Second-order bounds on the quadrupole moment Θ_zz of isocyanogen

Isocyanogen, CNCN, is linear, in the order C–N–C′–N′ along z. It has C–N = 1.19 Å, N–C′ = 1.31 Å and C′–N′ = 1.16 Å. Ĥ is the Coulomb Hamiltonian of 8 electrons (18 more are frozen) in 9 orbitals: 8σ² 9σ² 2π⁴ of Hartree–Fock (RHF) in cc-pVDZ, and the lowest 5 of the 7 virtual combinations closest to the STO-3G space. Its rounded integrals define a finite-basis problem, not the continuum one. Energies are in Eh, with totals counted from E(RHF) = −184.574 Eh. The Fock levels are 8σ −0.606 (92% on N′), 9σ −0.548 (94% on C), 2π −0.477 (45% on N′), 3π 0.156 (54% on C), 4π 0.376 (37% on C′) and 10σ 0.426 (50% on C′). Percentages are uncertified weights of orbitals on atoms and, below, of vectors in excitations i → a of the RHF determinant (only the largest are listed).

ψ is the lowest of 1386 ¹A₁ states (in C₂v), and A is the quadrupole moment Θ_zz, ½Σq(3z² − r²) over all charges q, about the centre of nuclear charge (in ea₀²). Operators are projected on these states. Enclose ⟨A⟩ in ψ with a width quadratic in the error of the trial states φ: configuration interaction truncated by excitation rank. A sharp floor under the second level may be used. Bounds are rounded outwards. Widths are taken from the printed bounds; other table entries, intermediate steps and diagnostics use unrounded values.

As exceptions, shares of the width and ratios quoted in the text come from the printed numbers. The bound s on the sine of φ's angle to ψ is rounded up.

The one-electron matrix of A has the rounded eigenvalues −18.31, −15.11, −11.57 (×2), −9.48 (×2), −2.22, −1.38 (×2), and the nuclei and frozen electrons add 84.86. Filling the unrounded ones from either end with 4 pairs gives A₋ = −28.3 ≤ A ≤ A₊ = 56. The second ¹A₁ level (90% 2π → 3π), rounded down, is β = 0.246. A verified Cholesky factorization of Ĥ − β plus a rank-one term proves that only ψ lies below it (this step needs the whole matrix, and is not timed below). Let E and a be the means in φ, r = (Ĥ − E)φ, σ = ‖r‖ and f = (A − a)φ. By Temple and Eckart, the sine of φ's angle to ψ is at most s = σ/√(σ² + (β − E)²).

For x ⊥ φ, subtracting [Ĥ, |x⟩⟨φ| − |φ⟩⟨x|] from A leaves ⟨A⟩ unchanged since ψ is an eigenstate (the hypervirial theorem). In φ, the mean becomes a′ = a − 2⟨r, x⟩ and the spread ρ = ‖f − Kx‖, where K is Ĥ − E projected off φ. Splitting ψ along and across φ then puts ⟨A⟩ between a′ ∓ 2sρ + s²(A∓ − a′ ∓ 2σ‖x‖), and solving Kx ≈ f removes the term linear in s.

CISDTQ5 has E = −0.0804 and σ = 0.01036, so s = 0.01036/√(0.01036² + 0.3264²) ≈ 0.0318. It has a = −6.1283, ‖f‖ = 9.298 and ⟨r, f⟩ = −7.52×10⁻⁵. On f, K has mean 0.78306 and root mean square 0.79655, so the best multiple is x = (0.78306/0.79655²) f = 1.23 f, with ρ = 9.298×√(1 − (0.78306/0.79655)²) ≈ 1.70. With x minimizing ρ among m vectors f, Kf, …:
m | ms | ρ | ‖x‖ | a′ | 2sρ | lower | upper
0 | – | 9.30 | 0 | −6.1283 | 0.590 | −6.8 | −5.4
1 | 7 | 1.70 | 11.5 | −6.1281 | 0.108 | −6.26 | −5.95
2 | 14 | 0.869 | 12.0 | −6.1252 | 0.0552 | −6.21 | −6.00
4 | 23 | 0.315 | 12.3 | −6.1273 | 0.0200 | −6.17 | −6.04
8 | 33 | 0.0470 | 12.4 | −6.1270 | 0.00298 | −6.153 | −6.061
16 | 50 | 0.000592 | 12.4 | −6.1270 | 3.76×10⁻⁵ | −6.150 | −6.064

At m = 8 the bounds are −6.1270 − 0.00298 − 0.00101×(22.17 + 0.26) and −6.1270 + 0.00298 + 0.00101×(62.13 + 0.26). The two terms in ρ are then 6.5% of the width, against 84% at m = 0. The last x is 65% 2π → 4π, 10% 8σ → 10σ and 8.3% 9σ → 10σ, and its largest contributions to a′ − a are 0.00037 (9σ² 2π⁴ → 3π² 4π⁴), 0.00036 (8σ 9σ² 2π³ → 3π² 4π³ 10σ) and 0.00019 (8σ 9σ² 2π³ → 3π³ 4π² 10σ).

Diagonalization gives −6.1268, from which these errors are counted. Each row uses the first m within 15% of its best width (before clipping to A's range), and the last column divides its width by 0.294, the distance from RHF's −6.421 to the uncertified true −6.127 (A₋ or A₊ marks a bound no better than that):
φ | dimension | σ | s | error of a | of the last a′ | width at m = 0 | m used | lower | upper | relative width
RHF | 1 | 0.319 | 0.793 | −0.29 | −0.31 | 78 | 2 | A₋ | 42 | 240
CISD | 68 | 0.101 | 0.301 | 0.014 | −0.019 | 20 | 4 | −8.7 | 0.1 | 30
CISDT | 280 | 0.0824 | 0.248 | −0.058 | −0.014 | 16 | 4 | −7.9 | −2.0 | 20
CISDTQ | 726 | 0.0172 | 0.0528 | 0.0013 | −0.00057 | 2.3 | 8 | −6.20 | −5.94 | 0.88
CISDTQ5 | 1128 | 0.0104 | 0.0318 | −0.0016 | −0.00021 | 1.4 | 8 | −6.153 | −6.061 | 0.31
CISDTQ56 | 1339 | 0.00147 | 0.00452 | 2.0×10⁻⁵ | −3.7×10⁻⁶ | 0.18 | 16 | −6.1273 | −6.1254 | 0.0065

From CISD to CISDTQ56, s falls 67-fold, the plain width 110-fold and the corrected one 4600-fold. The RHF value, −6.42134, is first excluded by CISDTQ, and CISDTQ56 proves that correlation in this space raises ⟨A⟩ by 0.2940 to 0.2960 ea₀². ⟨A⟩ is negative, as CISDT is the first to prove. Of the uncertified shift, 0.294, changes of occupation (chiefly 8σ −0.014, 9σ −0.030, 2π −0.094, 3π +0.080 and 4π +0.050) supply 0.244. The other 0.050 is off-diagonal, A_pq times the density matrix, with its largest terms from 2π–4π (4×4.75×(−0.0190) ≈ −0.36), 8σ–10σ (2×2.49×0.0459 ≈ 0.23) and 3π–4π (4×1.62×0.0122 ≈ 0.079).

Changing C′–N′ from 1.16 Å, with new orbitals, CISDTQ56 gives:
C′–N′ | RHF | range | s | m | ρ | a′ | lower | upper
1.00 Å | −6.67 | [−31.2, 52.2] | 0.0018 | 16 | 0.00013 | −6.69075 | −6.69083 | −6.69056
1.30 Å | −6.11 | [−27.8, 58.6] | 0.014 | 16 | 0.0012 | −5.472 | −5.476 | −5.460
1.40 Å | −5.85 | [−28.9, 60.4] | 0.025 | 8 | 0.051 | −4.929 | −4.947 | −4.885

So ⟨A⟩ rises at each step from 1.00 Å to 1.40 Å.